Twelve spin-polarized fermions on Haldane's sphere at 2l = 18 with dipolar repulsion

N = 12 spin-polarized fermions share the 19 orbitals of one Landau level on a sphere, a finite shell with l = 9. That is one flux quantum above the value 2l = (5/3) N − 3 of the Read–Rezayi ν = 3/5 state. With n_m the number of pairs of angular momentum 2l − m (m odd), and Haldane's pseudopotentials V_m as coefficients,
H = 2.5296 n₁ + 0.3447 n₃ + 0.1653 n₅ + 0.1074 n₇ + 0.0807 n₉ + 0.0663 n₁₁ + 0.0579 n₁₃ + 0.0531 n₁₅ + 0.0507 n₁₇.
These are the rounded values for 10/r³ in the n = 0 Landau level, with r the chord in magnetic lengths ℓ and radius √9. There is no neutralizing background. Bound the ground-state energy E.

Bounds are rounded outwards (lower ones down, upper ones up), and the certificate's constant down. Gaps come from the printed numbers, and the shares of the excess are rounded to sum to 100%.

The 9 numbers n_m ≥ 0 sum to 66. Spread evenly over the pair states they give 42.396, the mean energy of all 50,388 states. The occupations 1001111110000111110 of the L_z orbitals give E ≤ 36.692. An unrestricted determinant (60 ms) gives E ≤ 35.639. The best vector in 1,656 occupation states (70 ms) gives E ≤ 32.775. Gaps to the best upper bound are given as shares of the 9.621 gained below that mean.

Minimizing ⟨H⟩ over mean n_m, under conditions that every state obeys, bounds E from below. The rank-k density multipole has the square G_k = 12 + 2 Σ R_k(m) n_m ≥ 0, where the 6j symbol in R_k(m) = 19(−1)^m{9 9 18−m; 9 9 k} makes it a polynomial in x = (18 − m)(19 − m)/180 − 1: R₁ = x, R₂ = (180 x² + x − 60)/119. The seven holes form h_m = n_m − (5/19) w_m ≥ 0 pairs in a channel of w_m states, so n₁ ≥ 175/19, n₃ ≥ 155/19, n₅ ≥ 135/19 and so on.
With G₁ alone, the minimum 9.506 has n₅ = 41.76 and n₇ = 24.24, where R₁ ≈ 0.011, −0.267 and G₁ = 0. Dually, with rounded multipliers, every V_m ≥ 0.1629 + 0.2084 R₁, and Σ R_k n_m ≥ −6, so E ≥ 66·0.1629 − 6·0.2084 ≥ 9.501.
With G₁ and G₂ alone, the minimum 13.975 has n₃ ≈ 26.93, n₅ = 686/29 and n₁₇ = 262/17, where R₂ ≈ −0.333, −0.504, 0.967 and G₁ = G₂ = 0. Dually, again with rounded multipliers, every V_m ≥ 0.2717 + 0.4397 R₁ + 0.2211 R₂, so E ≥ 66·0.2717 − 6·0.6608 ≥ 13.967.
With G₁, …, G₃ alone, the minimum 22.560 has n₁ = 203/55, n₃ ≈ 32.30, n₉ = 7 and n₁₁ ≈ 23.01, where R₃ ≈ −0.177, −0.424, 0.445, 0.228 and G₁ = G₂ = G₃ = 0.
With G₁, …, G₄ alone, the minimum 25.803 has n₁ ≈ 5.42, n₃ ≈ 27.99, n₉ ≈ 26.28, n₁₁ ≈ 0.877 and n₁₇ ≈ 5.44, where R₄ ≈ −0.422, −0.029, −0.280, −0.432, 0.889 and G₁ = G₂ = G₃ = G₄ = 0.
Each row gives the bound, and the multipole that its minimum violates most, both from unrounded n_m.
conditions | E ≥ | gap | worst multipole | time
G_k, k ≤ 1 | 9.506 | 242% | G₂ = −49 | <1 ms
G_k, k ≤ 2 | 13.975 | 195% | G₃ = −41 | <1 ms
G_k, k ≤ 3 | 22.560 | 106% | G₄ = −17 | <1 ms
G_k, k ≤ 4 | 25.803 | 72% | G₁₁ = −14 | <1 ms
G_k, k ≤ 5 | 25.803 | 72% | G₁₁ = −14 | <1 ms
G_k, k ≤ 6 | 25.803 | 72% | G₁₁ = −14 | 1 ms
G_k, k ≤ 8 | 26.329 | 67% | G₉ = −11 | 1 ms
G_k, k ≤ 10 | 27.195 | 58% | G₁₁ = −6.6 | 2 ms
G_k, k ≤ 12 | 28.373 | 46% | all ≥ 0 | 2 ms
all G_k, holes | 32.501 | 2.8% | all ≥ 0 | 3 ms

A rounded certificate for the full linear program subtracts
0.2404 G₁ + 0.1445 G₂ + 0.0403 G₃ + 0.0068 G₁₁ + 0.01 G₁₂ + 1.8188 h₁ + 0.0054 h₉ + 0.0045 h₁₇
from H, leaving the constant 11.47865 and pair energies ≥ 0.31844. So E ≥ 66·0.31844 + 11.47865 ≥ 32.495. The best trial state's excess of 0.280 over that sits, by unrounded values, in G₃ (43%), G₂ (27%), G₁₂ (14%), G₁₁ (8%) and h₉ (5%), with the other 3% in smaller terms. The unrounded certificate, which isn't printed, proves the stronger 32.501.

For cubic O, O†O + OO† has no three-body part, so it constrains the n_m too. Its positivity for O = a†a†a† (T1: 23 blocks up to 3×3, 30 ms) gives 32.509 (gap 2.8%). Adding O = a†a†a (T2: 27 blocks up to 9×9, 90 ms) gives 32.707 (gap 0.71%). In all, 32.707 ≤ E ≤ 32.775, with the lower bound from the run with T2, whose own certificate isn't printed.

The mean n_m at each optimum, and the structure factor from all the unrounded n_m (uncertified):
m | x | spread evenly | linear program | + T1, T2 | best trial
1 | 0.70 | 13.51 | 9.21 | 9.21 | 9.21
3 | 0.33 | 11.96 | 12.55 | 14.65 | 15.24
5 | 0.01 | 10.42 | 17.23 | 12.24 | 11.09
7 | −0.27 | 8.88 | 6.72 | 8.68 | 8.59
9 | −0.50 | 7.33 | 5.00 | 6.72 | 7.38
11 | −0.69 | 5.79 | 4.96 | 5.59 | 6.00
13 | −0.83 | 4.25 | 5.69 | 4.54 | 4.46
15 | −0.93 | 2.70 | 3.85 | 3.02 | 2.83
17 | −0.99 | 1.16 | 0.79 | 1.35 | 1.20
G_k/12 for k = 1, …, 12, linear program: 0, 0, 0, 1.23, 1.07, 0.05, 0.55, 0.64, 0.79, 0.29, 0, 0.
+ T1, T2: 0.00, 0.03, 0.18, 0.88, 0.89, 0.67, 0.55, 0.44, 0.34, 0.28, 0.24, 0.26.
Best trial: 0.00, 0.04, 0.25, 0.70, 0.94, 0.78, 0.54, 0.37, 0.28, 0.24, 0.26, 0.32.

Adding ⟨H⟩ ≤ 32.776 (just above the upper bound) and extremizing each quantity proves that every ground state has 9.21 ≤ ⟨n₁⟩ ≤ 9.25, 14.51 ≤ ⟨n₃⟩ ≤ 15.38, 7.51 ≤ ⟨G₅⟩ ≤ 15.01 and G₁ ≤ 0.298. As L(L + 1) = 90 G₁, its angular momentum is L ≤ 4, out of a possible 42.